Ground state of 23 particles with the Coulomb repulsion 1/r on a cone

23 identical classical particles lie on the cone z = 4ρ, ρ ≤ 1 (ρ is the distance from the z axis). Each of the 253 pairs adds v = 1/r, with r the straight-line distance. Enclose the lowest energy E₀ over all configurations.

Bounds are rounded outwards (lower ones down, upper ones up). Gaps come from the printed bounds, and shares of the gap are rounded so that they add up.

The tangent in r² at r = 3.07 gives v ≥ 0.48859 − 0.017281r² (rounded outwards). All points lie in a ball of squared radius 289/64, so Σ_pairs r² ≤ 152881/64, and E₀ ≥ 82.3. A regular 23-gon at ρ = 1 has the distances 0.272, 0.54, 0.797, 1.039, 1.262, 1.462, 1.634, 1.776, 1.885, 1.958, 1.995. Unrounded, they give v = 3.67, 1.85, 1.26, 0.962, 0.792, 0.684, 0.612, 0.563, 0.531, 0.511, 0.501, so E₀ ≤ 275.

The best of 600 numerical descents (point group C1), with its particles grouped by place on the meridian, and with distances and energies from the unrounded positions:
particles | ρ | z | azimuths φ (°) | nearest r | Σv within
1 | 0 | 0 | – | 0.357 | 0
1 | 0.087 | 0.347 | 185 | 0.357 | 0
1 | 0.183 | 0.734 | 4 | 0.472 | 0
1 | 0.262 | 1.049 | 180 | 0.546 | 0
2 | 0.37 to 0.38 | 1.5 to 1.54 | 76 294 | 0.7 to 0.71 | 1.393
1 | 0.519 | 2.075 | 209 | 0.84 | 0
1 | 0.558 | 2.233 | 353 | 0.88 | 0
1 | 0.596 | 2.382 | 109 | 0.911 | 0
4 | 0.74 to 0.77 | 2.97 to 3.1 | 54 161 245 323 | 0.94 to 0.96 | 5.051
10 | 1 | 4 | 0 36 72 108 144 180 216 252 287 324 | 0.61 to 0.62 | 38.626
Pairs between rows add 116.401. The total, verified and rounded up, gives E₀ ≤ 161.48.

Let K(x, x′) = Σ_m K_m(s, s′) cos m(φ − φ′), s being the place on the meridian. If each K_m is a positive semidefinite form in a few functions of s, then Σ_ij K, with i = j included, is a sum of squares. Subtracting it and sharing the one-body terms among the pairs gives E₀ ≥ 253 min [v − 2K(x, x′) + W(x) + W(x′)] with W = −K(x, x)/22. With functions adapted to the trial configuration above, a semidefinite program picks K at sampled positions, and the minimum is then bounded rigorously on small cells that cover all positions. Its dual, the relaxed optimum, is a pair distribution that no configuration need have. The table gives its (uncertified) particle count and mean z in zones cut midway between the rows above. Gaps are relative to 23a|v′(a)| = 37.3, with a = 0.616 the median nearest distance.
functions for m = 0, 1, … | relaxed optimum | lower bound | gap | seconds
6 3 1 | 3.66 at ≈0, 0.01 at 0.3, 0.6 at 0.8, 0.38 at 1.02, 3.06 at 1.54, 0.06 at 1.95, 0.04 at 2.28, 1.28 at 2.44, 1.81 at 2.9, 12.1 at 3.96 | 142.9 | 50% | 4.5
8 5 3 1 | 2.41 at ≈0, 0.01 at 0.34, 1.4 at 0.78, 1.27 at 1.07, 0.89 at 1.59, 1.11 at 2, 1.22 at 2.24, 0.35 at 2.43, 2.54 at 2.9, 11.8 at 3.98 | 152.80 | 23% | 5.0
11 8 6 4 2 1 | 1.54 at ≈0, 0.25 at 0.43, 1.6 at 0.64, 0.5 at 1.19, 1.7 at 1.39, 1.6 at 1.98, 0.9 at 2.2, 0.63 at 2.58, 3.35 at 2.95, 10.93 at 3.99 | 159.11 | 6.4% | 7.3
13 12 10 8 6 4 3 2 1 | 1.28 at ≈0, 1.21 at 0.47, 0.47 at 0.69, 1.7 at 1.14, 1.14 at 1.65, 1.29 at 1.92, 0.89 at 2.23, 0.9 at 2.46, 3.81 at 3.01, 10.31 at 4 | 160.58 | 2.4% | 22
13 12 12 11 10 8 6 5 3 2 1 1 | 1.27 at ≈0, 1.22 at 0.46, 0.5 at 0.72, 1.68 at 1.14, 1.23 at 1.66, 1.18 at 1.93, 0.94 at 2.25, 0.81 at 2.43, 3.92 at 3.01, 10.25 at 4 | 160.63 | 2.3% | 23

A harmonic costs nothing on a thin ring where its own sum vanishes. On the trial's largest row, the unrounded angles give Σ_ij cos m(φ − φ′) = 0.0003, 0.0009, 0.002, 0.003, 4×10⁻⁵, 0.01, 0.01, 0.01, 0.02, 99.81, 0.03 for m = 1 to 11. Of the best kernel's gap of 0.85 (with shares from unrounded values), 14% is the trial's Σ_ij K, led by m = 0 (10%). Passing from sampled positions to whole cells loses 62%, and the rest is pairs above the minimum.

The number n of particles with z < 3.5 is 13 in the trial and 12.75 in the best kernel's relaxed optimum. Once n is fixed, pairs with two, one or no particles there can have separate minima. For n = 13 a new kernel gives 78 × 0.640556 + 130 × 0.638789 + 45 × 0.620792 ≥ 160.94. One more kernel is made for n = 0 to 12 together and one for n = 14 to 23 together (52 s in all), and each n takes the best bound from any kernel, the earlier ones included:
n | E, at least
0 to 10 | 162.08
11 | 161.57
12 | 161.06
13 | 160.94
14 | 161.44
15 | 162.18
16 to 23 | 162.91
Bounds above 161.48 rule out all but n = 12 to 14 for a ground state. In all, 160.94 ≤ E₀ ≤ 161.48, a gap of 1.4% against the tangent's 212%.